A wire network of six cells at flux 1/12 per square

· · 1 2 · ·
· · 3 3 4 4
5 5 3 3 · 4
5 5 6 · · ·

Equal digits mark the unit squares of one cell, and thin wires follow the cells' outlines. With f = 1/12 flux quanta per square, bound the lowest eigenvalue λ of (−i d/ds − a)², where a is the vector potential along a wire and junctions are Kirchhoff. In a superconductor, λ sets the Little–Parks shift of Tc.

Bounds are rounded outwards (lower ones down, upper ones up). Percentages come from the printed bounds.

From the picture's lower left corner, the junctions are at A(3, 4), B(2, 3), C(3, 3), D(4, 3), E(2, 2), F(4, 2), G(2, 1), H(3, 1), I(2, 0). A ring of length P whose flux is δ from an integer costs at least (2πδ/P)². Share out each wire's kinetic energy among rings:

cells enclosed | wires | P | flux | level | share | share×level ≥
1 | AB AC BC | 4 | 1/12 | π²/576 | 3/10 | 0.00514
2 | AC AD CD | 4 | 1/12 | π²/576 | 3/10 | 0.00514
4 | DF DF′ | 8 | 1/4 | π²/256 | 13/20 | 0.02505
5 | EG EI GI | 8 | 1/3 | π²/144 | 3/20 | 0.01028
6 | GH GI HI | 4 | 1/12 | π²/576 | 1/20 | 0.00085
1, 2 | AB AD BC CD | 6 | 1/6 | π²/324 | 7/20 | 0.01066
3, 4 | BC BE CD DF′ EG FH GH | 14 | 7/12 | 25π²/7056 | 3/20 | 0.00524
5, 6 | EG EI GH HI | 10 | 5/12 | π²/144 | 3/10 | 0.02056
1, 2, 3 | AB AD BE DF EG FH GH | 10 | 1/2 | π²/100 | 1/20 | 0.00493
1, 3, 6 | AB AC BE CD DF EG FH GI HI | 12 | 1/2 | π²/144 | 3/20 | 0.01028
2, 3, 4 | AC AD BC BE DF′ EG FH GH | 16 | 2/3 | π²/576 | 1/20 | 0.00085
2, 3, 6 | AC AD BC BE DF EG FH GI HI | 12 | 1/2 | π²/144 | 3/20 | 0.01028
1, 3, 4, 5, 6 | AB AC BE CD DF′ EI FH HI | 22 | 13/12 | π²/17424 | 1/20 | 0.00002
1, 2, 3, 4, 5, 6 | AB AD BE DF′ EI FH HI | 22 | 7/6 | π²/4356 | 1/10 | 0.00022

No wire's shares may exceed 1 in all, and each wire collects share×level from every ring through it. The phase θ is for later.

wire | cells beside it | ℓ | θ = 2πf∫x dy | share used | cost per probability
AB | 1 | 2 | −π/3 | 1 | 0.00514 + 0.01066 + 0.00493 + 0.01028 + 0.00002 + 0.00022 = 0.03125
AC | 1, 2 | 1 | −π/2 | 1 | 0.00514 + 0.00514 + 0.01028 + 0.00085 + 0.01028 + 0.00002 = 0.03171
AD | 2 | 2 | −2π/3 | 1 | 0.00514 + 0.01066 + 0.00493 + 0.00085 + 0.01028 + 0.00022 = 0.03208
BC | 1, 3 | 1 | 0 | 1 | 0.00514 + 0.01066 + 0.00524 + 0.00085 + 0.01028 = 0.03217
BE | 3 | 1 | −π/3 | 7/10 | 0.00524 + 0.00493 + 0.01028 + 0.00085 + 0.01028 + 0.00002 + 0.00022 = 0.03182
CD | 2, 3 | 1 | 0 | 1 | 0.00514 + 0.01066 + 0.00524 + 0.01028 + 0.00002 = 0.03134
DF | 3, 4 | 1 | −2π/3 | 1 | 0.02505 + 0.00493 + 0.01028 + 0.01028 = 0.05054
DF′ | 4 | 7 | −7π/6 | 1 | 0.02505 + 0.00524 + 0.00085 + 0.00002 + 0.00022 = 0.03138
EG | 3, 5 | 1 | −π/3 | 1 | 0.01028 + 0.00524 + 0.02056 + 0.00493 + 0.01028 + 0.00085 + 0.01028 = 0.06242
EI | 5 | 6 | 0 | 3/5 | 0.01028 + 0.02056 + 0.00002 + 0.00022 = 0.03108
FH | 3 | 2 | −2π/3 | 7/10 | 0.00524 + 0.00493 + 0.01028 + 0.00085 + 0.01028 + 0.00002 + 0.00022 = 0.03182
GH | 3, 6 | 1 | 0 | 3/5 | 0.00085 + 0.00524 + 0.02056 + 0.00493 + 0.00085 = 0.03243
GI | 5, 6 | 1 | −π/3 | 1/2 | 0.01028 + 0.00085 + 0.01028 + 0.01028 = 0.03169
HI | 6 | 2 | −π/2 | 4/5 | 0.00085 + 0.02056 + 0.01028 + 0.01028 + 0.00002 + 0.00022 = 0.04221

The cheapest wire bounds the whole, so λ ≥ 0.03108, set by EI. From above, London's trial state has constant modulus. If its phase winds (0, 0, 0, 0, 0, 0) times around the cells, its loop currents 2πj obey Kirchhoff's equations, with lengths as resistances and winding − flux as the source:

4j₁ − j₂ − j₃ = −1/12
−j₁ + 4j₂ − j₃ = −1/12
−j₁ − j₂ + 8j₃ − j₄ − j₅ − j₆ = −1/3
−j₃ + 8j₄ = −1/4
−j₃ + 8j₅ − j₆ = −1/3
−j₃ − j₅ + 4j₆ = −1/12

Thus j ≈ (−0.05235, −0.05235, −0.07372, −0.04046, −0.05759, −0.05366), and Σj×(right side) ≈ 0.067082. Times 4π², over the total length 29, this gives λ ≤ 0.09133. The windings (0, 0, 1, 0, 0, 0) give the next-lowest value, 0.09209.

Solving on each wire gives an exact count. The levels below k² number Σ⌊kℓ/π⌋ plus the negative pivots of the Hermitian matrix with diagonal Σ cot kℓ and off-diagonals −Σexp(iθ)/sin kℓ.

Here every kℓ is below π, so only the pivots count.

k | pivots, A to I | count
0.2648 | 7.10, 8.53, 6.34, 4.28, 4.11, 0.718, 3.93, 0.816, 0.015 | 0
0.2649 | 7.10, 8.53, 6.34, 4.28, 4.11, 0.714, 3.90, 0.761, −0.085 | 1

The count gives 0.070119 ≤ λ ≤ 0.070173. The rings reach 44% of that upper bound, and London's exceeds it by 30%.

The three methods at this and other fields:

flux f | rings' bound, best shares | λ | London's bound | windings
1/16 | 0.0264 | 0.0483 to 0.0484 | 0.0514 | (0, 0, 0, 0, 0, 0)
1/12 | 0.0319 | 0.070119 to 0.070173 | 0.0914 | (0, 0, 0, 0, 0, 0)
1/8 | 0.0413 | 0.0949 to 0.0950 | 0.106 | (0, 0, 1, 0, 0, 0)
3/16 | 0.0349 | 0.0730 to 0.0731 | 0.0893 | (0, 0, 1, 1, 1, 0)
1/4 | 0.0305 | 0.0710 to 0.0711 | 0.0981 | (0, 0, 1, 1, 1, 0)
3/8 | 0.0245 | 0.0934 to 0.0935 | 0.216 | (0, 0, 2, 1, 2, 0)
1/2 | 0.0635 | 0.122 to 0.123 | 0.268 | (0, 1, 2, 2, 2, 0)